A ±J spin glass on the three-leg ladder, repeating every 18 sites

The infinite three-leg ladder consists of the integer points (x, y) with y = 0, 2 (type A) or 1 (type B), with metric R² = x² + y². Spins σ = ±1 have H = −Σ J σσ′, with bonds on the pairs at R² = 1. The couplings have period (6,0). A cell's sites are a (0,0), b (1,0), c (2,0), d (3,0), e (4,0), f (5,0), g (0,1), h (1,1), i (2,1), j (3,1), k (4,1), l (5,1), m (0,2), n (1,2), o (2,2), p (3,2), q (4,2), r (5,2). Two letters name a bond, which may cross into the next cell. Unless listed, J = 1.

Sample 1: J = −1 on bc, ek, fl, gm, ij, kl, mn, op, qr.
Sample 2: J = −1 on de, ij, mr.
Sample 3: J = −1 on bc, fl, gh, lr, mr.
Sample 4: J = −1 on af, ag, de, dj, ef, ek, ij, jk, lr, mn, mr, no, op.

Bound each sample's ground-state energy per cell, E₀, over all configurations of the infinite lattice.

Per cell, E = −S + 2W, where S is the sum of the strengths |J|, and W is that sum over the broken (positive) terms. A loop with a negative product of J is frustrated: it must break a bond. If such loops are weighted so that those through each term add to at most its strength, their total weight is at most W. Those tried here repeat no letter, and loops must close in the infinite lattice.

Sample 1 has S = 30. Its shortest candidates have 4 terms (aflg, bcih, cdji, dekj, eflk, glrm), and the best weights give W ≥ 3.
The certificate puts weight 1 on bcih, eflk, glrm. So E₀ ≥ −30 + 2·3 = −24.
Setting σ = −1 only on a, b, g, h, i, l, n, o, r, and reversing all spins with each step of (6,0), breaks ci, ek, gl, so W = 3 and E₀ = −24. A ground state can break terms with spare strength only at zero density, and here these are ab, af, ag, cd, de, dj, gh, hn, ij, io, jk, jp, kq, mn, no, op, pq, qr.

Sample 2 has S = 30. Its shortest candidates have 4 terms (cdji, dekj, glrm, ijpo), and the best weights give W ≥ 3.
The certificate puts weight 1 on dekj, glrm, ijpo. So E₀ ≥ −30 + 2·3 = −24.
Setting σ = +1 on the whole cell breaks de, ij, mr, so W = 3 and E₀ = −24. Strength is spare on ab, af, ag, bc, bh, cd, ci, ef, fl, gh, hi, hn, kl, kq, mn, no, pq, qr.

Sample 3 has S = 30. Its shortest candidates have 4 terms (abhg, aflg, bcih, eflk, ghnm, klrq), and the best weights give W ≥ 4.
The certificate puts weight 1 on aflg, bcih, ghnm, klrq. So E₀ ≥ −30 + 2·4 = −22.
Setting σ = +1 only on r breaks bc, fl, gh, qr, so W = 4 and E₀ = −22. Strength is spare on ab, cd, de, dj, ef, ek, ij, io, jk, jp, mr, no, op, pq.

Sample 4 has S = 30. Its shortest candidates have 4 terms (abhg, ghnm, hion, jkqp, klrq), and the best weights give W ≥ 3.
The certificate puts weight 1 on abhg, hion, jkqp. So E₀ ≥ −30 + 2·3 = −24.
Setting σ = −1 only on a, e, j, n, p, q, r breaks ab, hn, kq, so W = 3 and E₀ = −24. Strength is spare on af, bc, cd, ci, de, dj, ef, ek, fl, gl, gm, ij, kl, lr, mn, mr, op, qr.

All this took 0.3 s.